A sum of squares for two coupled anharmonic coordinates

(a) A particle in two dimensions has H = −∇² + V with V = x⁴ + 4y⁴ + 2x²y + 4x² − xy/4 − 4y² (ħ²/2m = 1). E₀ is its lowest energy. Enclose E₀ between a sum of squares and a Gaussian.
(b) As in (a), with V = x⁴ + 4y⁴ + 2x²y + 4x² − xy − 4y².
(c) As in (a), with V = x⁴ + 4y⁴ + 2x²y + 4x² − 4xy − 4y².

Bounds are rounded outwards (lower ones down, upper ones up). Gaps and percentages come from the rounded numbers as printed.

(a) For any real vector field W, H = ΣAᵢ†Aᵢ + U with Aᵢ = ∂ᵢ + Wᵢ and U = V + div W − |W|². So E₀ ≥ min U.

W = (x, y) has div W = 2 and |W|² = x² + y², so
  U = x⁴ + 4y⁴ + 2x²y + 3x² − xy/4 − 5y² + 2
    = (x² − y² + 1/2)² + 3(y² − 2/3)² + 2(xy + x/2 − 1/16)² + (3/2)(x + 1/24)² + 13/32
and E₀ ≥ 13/32 > 0.40.

W = (3x/2, y) has div W = 5/2 and |W|² = 9x²/4 + y², so
  U = x⁴ + 4y⁴ + 2x²y + 7x²/4 − xy/4 − 5y² + 5/2
    = (x² − y² + 3/8)² + 3(y² − 17/24)² + 2(xy + x/2 − 1/16)² + (1/2)(x + 1/8)² + 161/192
and E₀ ≥ 161/192 > 0.83.

W = (11x/6, 2y/3 + 1/6) has div W = 5/2 and |W|² = 121x²/36 + 4y²/9 + 2y/9 + 1/36, so
  U = x⁴ + 4y⁴ + 2x²y + 23x²/36 − xy/4 − 40y²/9 − 2y/9 + 89/36
    = (x² − y²/2 + y/4 − 1/72)² + (15/4)(y² + y/30 − 37/60)² + (xy + 3x/4 − 1/24)² + (5/48)(x − 4y/5 + 3/10)² + (1/30)(y − 1/6)² + 335/324
and E₀ ≥ 335/324 > 1.03.

Upper bound. Let ψ² be Gaussian with covariance C = [[α, κ], [κ, β]] and mean (x₀, y₀), so that its kinetic energy is tr C⁻¹/4. Here ⟨V⟩ = x₀⁴ + 6x₀²α + 3α² + 4y₀⁴ + 24y₀²β + 12β² + 2x₀²y₀ + 4x₀κ + 2y₀α + 4x₀² + 4α − x₀y₀/4 − κ/4 − 4y₀² − 4β. With α = 1/4, β = 1/4, κ = 0, x₀ = 0 and y₀ = 0, E₀ ≤ (1 + 1) + (3/16 + 3/4 + 1 − 1) = 47/16 < 2.94.

So 1.03 ≤ E₀ ≤ 2.94, a gap of 51% of the zero-point energy (3.72). Numerically (uncertified) E₀ ≈ 2.715. On the same scale the lower bounds 0.40, 0.83 and 1.03 miss it by 62%, 51% and 45%, and the upper by 6.0%.

(b) W = (x, y) has div W = 2 and |W|² = x² + y², so
  U = x⁴ + 4y⁴ + 2x²y + 3x² − xy − 5y² + 2
    = (x² − y² + 1/2)² + 3(y² − 2/3)² + 2(xy + x/2 − 1/4)² + (3/2)(x + 1/6)² + 1/4
and E₀ ≥ 1/4 = 0.25.

W = (3x/2, y/2) has div W = 2 and |W|² = 9x²/4 + y²/4, so
  U = x⁴ + 4y⁴ + 2x²y + 7x²/4 − xy − 17y²/4 + 2
    = (x² − y² + 3/8)² + 3(y² − 7/12)² + 2(xy + x/2 − 1/4)² + (1/2)(x + 1/2)² + 113/192
and E₀ ≥ 113/192 > 0.58.

W = (9x/5 − y/5, 4y/5 − x/5) has div W = 13/5 and |W|² = 82x²/25 − 26xy/25 + 17y²/25, so
  U = x⁴ + 4y⁴ + 2x²y + 18x²/25 + xy/25 − 117y²/25 + 13/5
    = (x² − 3y²/5 + y/5 + 3/50)² + (91/25)(y² + 3y/91 − 601/910)² + (6/5)(xy + 2x/3 − 1/15)² + (1/15)(x + 3y/2 + 4/5)² + (11/1820)(y − 116/55)² + 1284/1375
and E₀ ≥ 1284/1375 > 0.93.

W = (11x/6 − y/6, 5x²/6 − x/6 + y) has div W = 17/6 and |W|² = 25x⁴/36 − 5x³/18 + 5x²y/3 + 61x²/18 − 17xy/18 + 37y²/36, so
  U = 11x⁴/36 + 4y⁴ + 5x³/18 + x²y/3 + 11x²/18 − xy/18 − 181y²/36 + 17/6
    = (11/36)(x² − 6y²/11 + 5x/11 + 5/11)² + (43/11)(y² + 5x/258 − 1931/3096)² + (1/3)(xy + x/2 − 1/12)² + (287/1548)(x − 37/3444)² + 927785/743904
and E₀ ≥ 927785/743904 > 1.24.

Upper bound. Here ⟨V⟩ = x₀⁴ + 6x₀²α + 3α² + 4y₀⁴ + 24y₀²β + 12β² + 2x₀²y₀ + 4x₀κ + 2y₀α + 4x₀² + 4α − x₀y₀ − κ − 4y₀² − 4β. With α = 1/4, β = 1/4, κ = 0, x₀ = 0 and y₀ = 0, E₀ ≤ (1 + 1) + (3/16 + 3/4 + 1 − 1) = 47/16 < 2.94.

So 1.24 ≤ E₀ ≤ 2.94, a gap of 45% of the zero-point energy (3.75). Numerically (uncertified) E₀ ≈ 2.704. On the same scale the lower bounds 0.25, 0.58, 0.93 and 1.24 miss it by 65%, 57%, 47% and 39%, and the upper by 6.3%.

(c) W = (x, y) has div W = 2 and |W|² = x² + y², so
  U = x⁴ + 4y⁴ + 2x²y + 3x² − 4xy − 5y² + 2
    = (x² − y² + 1/2)² + 3(y² − 5/6)² + 2(xy + x/2 − 1/2)² + (3/2)(x − 2y/3 + 1/3)² + (1/3)(y + 1)² − 4/3
and E₀ ≥ −4/3 > −1.34.

W = (7x/4 − y/2 + 1/4, −x/2 + 5y/4 + 1/8) has div W = 3 and |W|² = 53x²/16 − 3xy + 29y²/16 + 3x/4 + y/16 + 5/64, so
  U = x⁴ + 4y⁴ + 2x²y + 11x²/16 − xy − 93y²/16 − 3x/4 − y/16 + 187/64
    = (x² − y²/2 + y/4 − 1/32)² + (15/4)(y² + x/15 + y/30 − 13/16)² + (xy + 3x/4 − y/4 − 1/4)² + (41/240)(x − 17y/41 + 15/164)² + (15/164)(y + 29/120)² + 361/960
and E₀ ≥ 361/960 > 0.37.

W = (7x/4 − y/2 + 1/4, x²/2 − x/2 + 5y/4) has div W = 3 and |W|² = x⁴/4 − x³/2 + 5x²y/4 + 53x²/16 − 3xy + 29y²/16 + 7x/8 − y/4 + 1/16, so
  U = 3x⁴/4 + 4y⁴ + x³/2 + 3x²y/4 + 11x²/16 − xy − 93y²/16 − 7x/8 + y/4 + 47/16
    = (3/4)(x² − y²/3 + x/3 − y/6 − 1/24)² + (47/12)(y² + 4x/47 − y/94 − 73/94)² + (1/2)(xy + x − y/2 − 1/4)² + (13/94)(x − 15y/26 − 5/16)² + 3y²/52 + 271/512
and E₀ ≥ 271/512 > 0.52.

Upper bound. Here ⟨V⟩ = x₀⁴ + 6x₀²α + 3α² + 4y₀⁴ + 24y₀²β + 12β² + 2x₀²y₀ + 4x₀κ + 2y₀α + 4x₀² + 4α − 4x₀y₀ − 4κ − 4y₀² − 4β. With α = 1/4, β = 1/4, κ = 1/20, x₀ = −1/10 and y₀ = −1/8, E₀ ≤ (25/24 + 25/24) + (1013/5000 + 865/1024 − 17/200 + 26/25 − 1/4 − 17/16) < 2.78.

So 0.52 ≤ E₀ ≤ 2.78, a gap of 51% of the zero-point energy (4.40). Numerically (uncertified) E₀ ≈ 2.517. On the same scale the lower bounds −1.34, 0.37 and 0.52 miss it by 88%, 49% and 45%, and the upper by 6.0%.